Second-order bounds on the quadrupole moment Θ_zz of triplet HCCN

HCCN is linear, in the order H–C–C′–N along z. It has C–H = 1.07 Å, C–C′ = 1.30 Å and C′–N = 1.21 Å. Ĥ is the Coulomb Hamiltonian of 8 electrons (12 more are frozen) in 9 orbitals: 7σ² 1π⁴ 2π² of Hartree–Fock (ROHF) in cc-pVDZ, and the lowest 4 of the 5 virtual combinations closest to the STO-3G space. Its rounded integrals define a finite-basis problem, not the continuum one. Energies are in Eh, with totals counted from E(ROHF) = −130.639 Eh. The spin-averaged Fock levels are 7σ −0.577 (90% on N), 1π −0.506 (48% on C′), 2π −0.178 (78% on C), 3π 0.362 (51% on C′), 8σ 0.424 (40% on C) and 9σ 0.757 (36% on C′). Percentages are uncertified weights of orbitals on atoms and, below, of vectors in excitations i → a of the ROHF determinant (only the largest are listed).

ψ is the lowest of 1902 ³A₂ states (in C₂v), and A is the quadrupole moment Θ_zz, ½Σq(3z² − r²) over all charges q, about the centre of nuclear charge (in ea₀²). Operators are projected on these states. Enclose ⟨A⟩ in ψ with a width quadratic in the error of the trial states φ: configuration interaction truncated by excitation rank. A sharp floor under the second level may be used. Bounds are rounded outwards. Widths are taken from the printed bounds; other table entries, intermediate steps and diagnostics use unrounded values.

As exceptions, shares of the width and ratios quoted in the text come from the printed numbers. The bound s on the sine of φ's angle to ψ is rounded up.

The one-electron matrix of A has the rounded eigenvalues −15.66, −8.84, −5.55 (×2), −4.86 (×2), −1.77, 0.62 (×2), and the nuclei and frozen electrons add 36.12. Filling the unrounded ones from either end with 5 up spins and 3 down spins gives A₋ = −34.4 ≤ A ≤ A₊ = 25.4. The second ³A₂ level (79% 1π → 2π), rounded down, is β = 0.068. A verified Cholesky factorization of Ĥ − β plus a rank-one term proves that only ψ lies below it (this step needs the whole matrix, and is not timed below). Let E and a be the means in φ, r = (Ĥ − E)φ, σ = ‖r‖ and f = (A − a)φ. By Temple and Eckart, the sine of φ's angle to ψ is at most s = σ/√(σ² + (β − E)²).

For x ⊥ φ, subtracting [Ĥ, |x⟩⟨φ| − |φ⟩⟨x|] from A leaves ⟨A⟩ unchanged since ψ is an eigenstate (the hypervirial theorem). In φ, the mean becomes a′ = a − 2⟨r, x⟩ and the spread ρ = ‖f − Kx‖, where K is Ĥ − E projected off φ. Splitting ψ along and across φ then puts ⟨A⟩ between a′ ∓ 2sρ + s²(A∓ − a′ ∓ 2σ‖x‖), and solving Kx ≈ f removes the term linear in s.

CISDTQ5 has E = −0.1124 and σ = 0.004267, so s = 0.004267/√(0.004267² + 0.1804²) ≈ 0.0237. It has a = 1.6368, ‖f‖ = 5.599 and ⟨r, f⟩ = −8.29×10⁻⁵. On f, K has mean 0.89488 and root mean square 0.92089, so the best multiple is x = (0.89488/0.92089²) f = 1.06 f, with ρ = 5.599×√(1 − (0.89488/0.92089)²) ≈ 1.32. With x minimizing ρ among m vectors f, Kf, …:
m | ms | ρ | ‖x‖ | a′ | 2sρ | lower | upper
0 | – | 5.60 | 0 | 1.6368 | 0.265 | 1.35 | 1.92
1 | 26 | 1.32 | 5.91 | 1.6370 | 0.0625 | 1.55 | 1.72
2 | 46 | 0.624 | 6.45 | 1.6372 | 0.0295 | 1.587 | 1.681
4 | 70 | 0.280 | 6.70 | 1.6371 | 0.0132 | 1.603 | 1.664
8 | 110 | 0.113 | 6.89 | 1.6371 | 0.00533 | 1.611 | 1.656
16 | 170 | 0.00654 | 7.00 | 1.6371 | 0.000309 | 1.616 | 1.651
32 | 270 | 3.38×10⁻⁶ | 7.00 | 1.6371 | 1.60×10⁻⁷ | 1.616 | 1.651

At m = 16 the bounds are 1.6371 − 0.000309 − 0.000559×(36.04 + 0.060) and 1.6371 + 0.000309 + 0.000559×(23.76 + 0.060). The two terms in ρ are then 1.8% of the width, against 93% at m = 0. The last x is 59% 1π → 3π, 11% 7σ → 9σ and 11% 2π → 3π, and its largest contributions to a′ − a are 8.0×10⁻⁵ (7σ² 1π⁴ → 3π⁴ 9σ²), 3.8×10⁻⁵ (7σ² 1π⁴ → 3π⁴ 8σ 9σ) and 3.1×10⁻⁵ (7σ² 1π³ → 3π³ 9σ²).

Diagonalization gives 1.637072, from which these errors are counted. Each row uses the first m within 15% of its best width (before clipping to A's range), and the last column divides its width by 0.174, the distance from ROHF's 1.463 to the uncertified true 1.637 (A₋ or A₊ marks a bound no better than that):
φ | dimension | σ | s | error of a | of the last a′ | width at m = 0 | m used | lower | upper | relative width
ROHF | 1 | 0.375 | 0.984 | −0.17 | 0.74 | 60 | 1 | A₋ | A₊ | 340
CIS | 17 | 0.318 | 0.951 | 0.053 | 0.029 | 60 | 1 | A₋ | A₊ | 340
CISD | 145 | 0.115 | 0.552 | −0.0024 | 0.0028 | 32 | 2 | −11 | 11 | 130
CISDT | 625 | 0.0778 | 0.401 | −0.0050 | 0.0025 | 20 | 2 | −6 | 7 | 75
CISDTQ | 1332 | 0.0146 | 0.0807 | 0.0035 | −0.00010 | 2.2 | 8 | 1.38 | 1.82 | 2.5
CISDTQ5 | 1782 | 0.00427 | 0.0237 | −0.00026 | −8.3×10⁻⁶ | 0.57 | 16 | 1.616 | 1.651 | 0.20
CISDTQ56 | 1896 | 0.000106 | 0.000590 | 5.5×10⁻⁸ | <10⁻⁸ | 0.014 | 32 | 1.637059 | 1.637081 | 0.00013

From CIS to CISDTQ56, s falls 1600-fold, the plain width 4300-fold and the corrected one 2.7×10⁶-fold. The ROHF value, 1.4626195, is first excluded by CISDTQ5, and CISDTQ56 proves that correlation in this space raises ⟨A⟩ by 0.174439 to 0.174462 ea₀². ⟨A⟩ is positive, as CISDTQ is the first to prove. Of the uncertified shift, 0.174, changes of occupation (chiefly 7σ −0.011, 1π −0.160, 2π +0.019, 3π +0.144 and 9σ +0.005) supply −0.184. The other 0.358 is off-diagonal, A_pq times the density matrix, with its largest terms from 1π–2π (4×0.615×0.0989 ≈ 0.24), 2π–3π (4×0.370×0.0767 ≈ 0.11) and 1π–3π (4×2.99×(−0.00920) ≈ −0.11).

Changing C–H from 1.07 Å, with new orbitals, CISDTQ56 gives:
C–H | ROHF | range | s | m | ρ | a′ | lower | upper
0.90 Å | 0.64 | [−30.1, 24.4] | 0.00077 | 32 | 3.9×10⁻⁶ | 0.808106 | 0.808087 | 0.808120
1.30 Å | 2.84 | [−38.4, 27.2] | 0.00056 | 32 | 2.4×10⁻⁶ | 3.013508 | 3.013494 | 3.013515
1.40 Å | 3.53 | [−39.9, 28.2] | 0.00059 | 32 | 2.0×10⁻⁶ | 3.694592 | 3.694576 | 3.694600
1.70 Å | 5.86 | [−44.6, 33.9] | 0.0012 | 32 | 7.5×10⁻⁷ | 5.90871 | 5.90864 | 5.90876

So ⟨A⟩ rises at each step from 0.90 Å to 1.70 Å.